Closed-form bounds for the olympicenyl radical in the Hubbard model

The molecule is C₁₉H₁₁, with the SMILES [CH]1C=Cc2ccc3ccc4cccc5cc1c2c3c45. Its 19 carbons, numbered in that order, have one π orbital each, and the 23 bonds are 1–2–…–19, 1–16, 4–17, 7–18, 10–19 and 14–19. The Hamiltonian is H = −t Σ hᵢⱼ + U Σ nᵢ↑nᵢ↓, where hᵢⱼ = Σσ (c†ᵢσ cⱼσ + h.c.) hops along a bond. Here t = 1 and U = 12, so energies are in units of t.

We bracket E₀, the lowest energy of this finite lattice model with 19 π electrons, from the bond graph and its spectrum. Working figures are rounded, while bounds come from interval arithmetic.

Bounds are rounded outwards (lower ones down, upper ones up), and working figures to the nearest. Gaps and percentages come from the printed bounds.

The graph is bipartite, with the 10 atoms 1, 3, 5, 7, 9, 11, 13, 15, 17 and 19 on one sublattice and nine on the other, so by Lieb's theorem the ground state has spin 1/2. Its adjacency matrix A has one zero eigenvalue, and the others are ±x, where y = x² solves y⁹ − 23y⁸ + 218y⁷ − 1116y⁶ + 3395y⁵ − 6355y⁴ + 7306y³ − 4962y² + 1800y − 264 = 0. So x = 2.58835, 2.13578, 1.93051, 1.53544, 1.41421, 1.19761, 1, 0.88415 and 0.66215. Dropping the repulsion gives E₀ ≥ −2Σx ≥ −26.697.

At half filling the repulsion equals 6Σ(nᵢ − 1)². Shared equally among each atom's bonds, it leaves 23 dimers, whose lowest states are singlets at w/2 − √(w²/4 + 4), with w the mean of 12/degree over the two ends.

degrees | bonds | w | energy ≥
2 and 2 | 6 | 6 | −0.6056
2 and 3 | 10 | 5 | −0.7016
3 and 3 | 7 | 4 | −0.8285

These add up to −16.4491. Give each atom all of its repulsion and half of each hop. Its d neighbours act as one orbital with hopping √d/2, so that star's lowest energy is 3 − √(9 + d). With 11 of degree 2 and eight of degree 3, E₀ ≥ −11×0.3167 − 8×0.4642 = −7.1973.

Langer and Mattis's bound splits H − 57 by spin, into two copies of Tσ + 3Σsᵢ(nᵢσ − ½), where Tσ is one spin's hopping and sᵢ = 2nᵢ,−σ − 1 = ±1 is conserved. With s the diagonal matrix of those signs, each is at least −½tr√(A² + 9 − 3(As + sA)). Changing sign on one sublattice reverses only the last term, so by concavity it can be dropped:
E₀ ≥ 57 − tr√(A² + 9) ≈ 57 − 2(3.9623 + 3.6826 + 3.5675 + 3.3701 + 3.3166 + 3.2302 + 3.1623 + 3.1276 + 3.0722) − 3 = −6.9828, and the certified bound is E₀ ≥ −6.983.

For upper bounds, let the two spins fill the negative levels of −A with opposite staggered potentials ±Δ. At Δ = 5.8, with ω = √(x² + Δ²), each eigenvalue ±x contributes −x²/ω to the hopping energy and Δ/ω to the total staggered moment.

x | eigenvalues | ω | x²/ω | Δ/ω
2.58835 | 2 | 6.35134 | 1.05483 | 0.91319
2.13578 | 2 | 6.18074 | 0.73803 | 0.93840
1.93051 | 2 | 6.11284 | 0.60968 | 0.94882
1.53544 | 2 | 5.99980 | 0.39294 | 0.96670
1.41421 | 2 | 5.96992 | 0.33501 | 0.97154
1.19761 | 2 | 5.92235 | 0.24218 | 0.97934
1.00000 | 2 | 5.88558 | 0.16991 | 0.98546
0.88415 | 2 | 5.86700 | 0.13324 | 0.98858
0.66215 | 2 | 5.83767 | 0.07511 | 0.99355
0.00000 | 1 | 5.80000 | 0.00000 | 1.00000

The hopping energy is −7.50186, and the moment per atom is m = 0.966903. Each atom's double occupancy is (1 − mᵢ²)/4, and uneven moments only lower the total, so this spin-density wave's repulsion is at most 57(1 − m²) ≈ 3.71062, and E₀ ≤ −3.791.

A product of singlets puts the six-electron ground state on the hexagons {1, 2, 3, 4, 16, 17} and {7, 8, 9, 10, 18, 19} (at most −1.3998 each) and the two-electron one on 5–6, 12–13 and 14–15 (6 − √40 = −0.3246 each), and leaves one electron on atom 11. The other eight bonds average to zero, so E₀ ≤ −3.773.

With the spin-density wave, −6.983 ≤ E₀ ≤ −3.791, a gap of 84% of that state's binding energy from separate atoms. Redoing the closed-form constructions at other U gives:

U | E₀ ≥ | ≤ spin-density wave | ≤ product of singlets | gap to the best of these
0.5 | −24.559 | −24.328 | −19.847 | 0.95%
1 | −22.640 | −21.967 | −17.886 | 3.1%
2 | −19.401 | −17.301 | −14.527 | 12%
4 | −14.761 | −10.530 | −9.822 | 40%
8 | −9.617 | −5.611 | −5.512 | 71%
16 | −5.435 | −2.856 | −2.859 | 90%